Order of two Bloch levels at Γ in a rectangular lattice with plane group pg

A particle in the infinite continuum has H = −∇² + V, with

V = −0.5 C₁ − 0.5 C₂ − 0.6 C₃
C₁ = sin x sin y
C₂ = sin x cos y
C₃ = sin 2x cos y

The coordinates are the phases bᵢ·r of the cell's reciprocal basis, so ∇² = ∂x² + 1.5∂y², with energies in units of ħ²b₁²/2m. Reciprocal vectors G = (h, j) have integer entries, and |G|² = h² + 1.5j².

At Bloch vector k = (0, 0), sector A is odd under (x, y) → (−x, y + π). Sector B is even under (−x, y + π). Bound their lowest levels, E_A and E_B, and Δ = E_B − E_A.

Bounds and percentage ranges are rounded outwards (lower limits down, upper ones up). Percentages, and bounds on Δ for this V, come from the printed numbers.

Term by term V ≥ −(0.5×1 + 0.5×1 + 0.6×1) = −1.6, and subdividing the cell proves V ≥ v = −1.06.

Sector A has symmetrized waves of kinetic energy 1, 1.5, 1.5, …, of which eleven are needed.

function | kinetic energy t | mean square
f₁ = sin x | 1 | 1/2
f₂ = cos y | 1.5 | 1/2
f₃ = sin y | 1.5 | 1/2
f₄ = cos x cos y | 2.5 | 1/4
f₅ = sin 2x | 4 | 1/2
f₆ = cos 2x cos y | 5.5 | 1/4
f₇ = cos 2x sin y | 5.5 | 1/4
f₈ = sin x sin 2y | 7 | 1/4
f₉ = sin x cos 2y | 7 | 1/4
f₁₀ = sin 2x cos 2y | 10 | 1/4
f₁₁ = cos 3x cos y | 10.5 | 1/4

C₁f₁ = (1/2) f₃ − (1/2) f₇
C₂f₁ = (1/2) f₂ − (1/2) f₆
C₃f₁ = (1/2) f₄ − (1/2) f₁₁
Vf₁ = −0.25 f₂ − 0.25 f₃ − 0.3 f₄ + 0.25 f₆ + 0.25 f₇ + 0.3 f₁₁
C₁f₂ = (1/2) f₈
C₂f₂ = (1/2) f₁ + (1/2) f₉
C₃f₂ = (1/2) f₅ + (1/2) f₁₀
Vf₂ = −0.25 f₁ − 0.3 f₅ − 0.25 f₈ − 0.25 f₉ − 0.3 f₁₀

So f₁ has energy θ = 1, and squared couplings (after normalization) w₂ = 0.25² = 0.0625, w₃ = 0.25² = 0.0625, w₄ = 0.3²/2 = 0.045, w₆ = 0.25²/2 = 0.03125, w₇ = 0.25²/2 = 0.03125 and w₁₁ = 0.3²/2 = 0.045. Orthogonal to f₁ and f₂, H ≥ t + v ≥ 1.5 − 1.06 = 0.44. So E = 0.327 is a lower bound if the Schur complement of H − E on f₁ and f₂ is nonnegative. Each other function lowers that by at most the product of its couplings over t + v − E, which leaves 1/2 × [[a, b], [b, c]], with
a = 0.673 − 0.0625/0.113 − 0.045/1.113 − 0.0625/4.113 − 0.045/9.113 ≥ 0.0593
c = 1.173 − 0.09/2.613 − 0.0625/5.613 − 0.045/8.613 ≥ 1.1221
b = −0.25
As a > 0 and ac ≥ b², E_A ≥ 0.327. From above, f₁ + u f₂ has energy (1 − 0.5 u + 1.5 u²)/(1 + u²), and u = 0.41 gives E_A ≤ 0.897.

Sector B starts at t = 0, 1, 2.5, …, of which eleven are needed.

function | t | mean square
g₁ = 1 | 0 | 1
g₂ = sin x sin y | 2.5 | 1/4
g₃ = sin x cos y | 2.5 | 1/4
g₄ = cos 2x | 4 | 1/2
g₅ = sin 2x cos y | 5.5 | 1/4
g₆ = cos 2y | 6 | 1/2
g₇ = sin 2y | 6 | 1/2
g₈ = cos x sin 2y | 7 | 1/4
g₉ = cos 2x cos 2y | 10 | 1/4
g₁₀ = cos 2x sin 2y | 10 | 1/4
g₁₁ = cos 3x sin 2y | 15 | 1/4

C₁g₁ = g₂
C₂g₁ = g₃
C₃g₁ = g₅
Vg₁ = −0.5 g₂ − 0.5 g₃ − 0.6 g₅
C₁g₂ = (1/4) g₁ − (1/4) g₄ − (1/4) g₆ + (1/4) g₉
C₂g₂ = (1/4) g₇ − (1/4) g₁₀
C₃g₂ = (1/4) g₈ − (1/4) g₁₁
Vg₂ = −0.125 g₁ + 0.125 g₄ + 0.125 g₆ − 0.125 g₇ − 0.15 g₈ − 0.125 g₉ + 0.125 g₁₀ + 0.15 g₁₁

Here θ = 0, and w₂ = 0.5²/4 = 0.0625, w₃ = 0.5²/4 = 0.0625 and w₅ = 0.6²/4 = 0.09. Keeping g₁ and g₂, with E = −0.086 below 1 − 1.06:
a = 0.086 − 0.0625/1.526 − 0.09/4.526 ≥ 0.0251
c = 0.6465 − 0.0078125/3.026 − 0.015625/5.026 − 0.005625/6.026 − 0.0078125/9.026 − 0.005625/14.026 ≥ 0.6386
b = −0.125
As a > 0 and ac ≥ b², E_B ≥ −0.086. From above, g₁ + u g₂ has energy (−0.25 u + 0.625 u²)/(1 + 0.25 u²), and u = 0.2 gives E_B ≤ −0.024.

So far −0.983 ≤ Δ ≤ −0.351, which already puts B lower. Now let P project on a sector's n functions of least kinetic energy, listed above or not. Ritz's upper bound ignores the rest. Schur's lower bound keeps the couplings to them, but lowers V to −1.06 among them. Aronszajn's lowers W = V + 1.06 ≥ 0 to WP(PWP)⁻¹PW, and also bounds the second level, which Temple's inequality needs.

sector | n | Ritz (upper) | Schur | Aronszajn | Temple | (upper − best lower)/splitting | time
A | 1 | 1.00 | 0.25 | 0.35 | no bound | 77% | 3 ms
A | 3 | 0.817 | 0.740 | 0.746 | 0.572 | 8.5% | 4 ms
A | 8 | 0.7815 | 0.7724 | 0.7727 | 0.6835 | 1.0% | 3 ms
A | 19 | 0.773523 | 0.773471 | 0.773472 | 0.772435 | 0.0061% | 4 ms
A | 43 | 0.77347512 | 0.77347511 | 0.77347511 | 0.77347486 | 1.2×10⁻⁶% | 7 ms
B | 1 | 0.000 | −0.101 | −0.093 | no bound | 11% | 3 ms
B | 4 | −0.049 | −0.071 | −0.070 | −0.145 | 2.5% | 3 ms
B | 9 | −0.06628 | −0.06672 | −0.06670 | −0.06988 | 0.050% | 4 ms
B | 20 | −0.066651 | −0.066665 | −0.066665 | −0.066868 | 0.0017% | 5 ms

Hence −0.84014012 ≤ Δ ≤ −0.84012611, and B is lower. Among all the levels at this k (uncertified), E_A is band 2 and E_B is band 1.

First-order perturbation theory gives Δ = −1. Second order gives 1 − 0.125/0.5 − 0.045/1.5 − 0.0625/4.5 − 0.045/9.5 ≈ 0.701374 for A, which is provably too low, by about 8.6% of |Δ|. For B it gives 0 − 0.125/2.5 − 0.09/5.5 ≈ −0.066364, which is provably too high, by 0.034% to 0.036% of |Δ|.

With λV in place of V, the two unrounded second-order sums predict Δ ≈ −1 + 0.23226 λ².

λ | predicted | certified Δ
−1 | −0.768 | [−0.841, −0.840]
0.25 | −0.985 | [−0.986, −0.985]
0.5 | −0.942 | [−0.949, −0.948]
1 | −0.768 | [−0.841, −0.840]
2 | −0.0710 | [−0.611, −0.610]
4 | 2.72 | [−0.305, −0.304]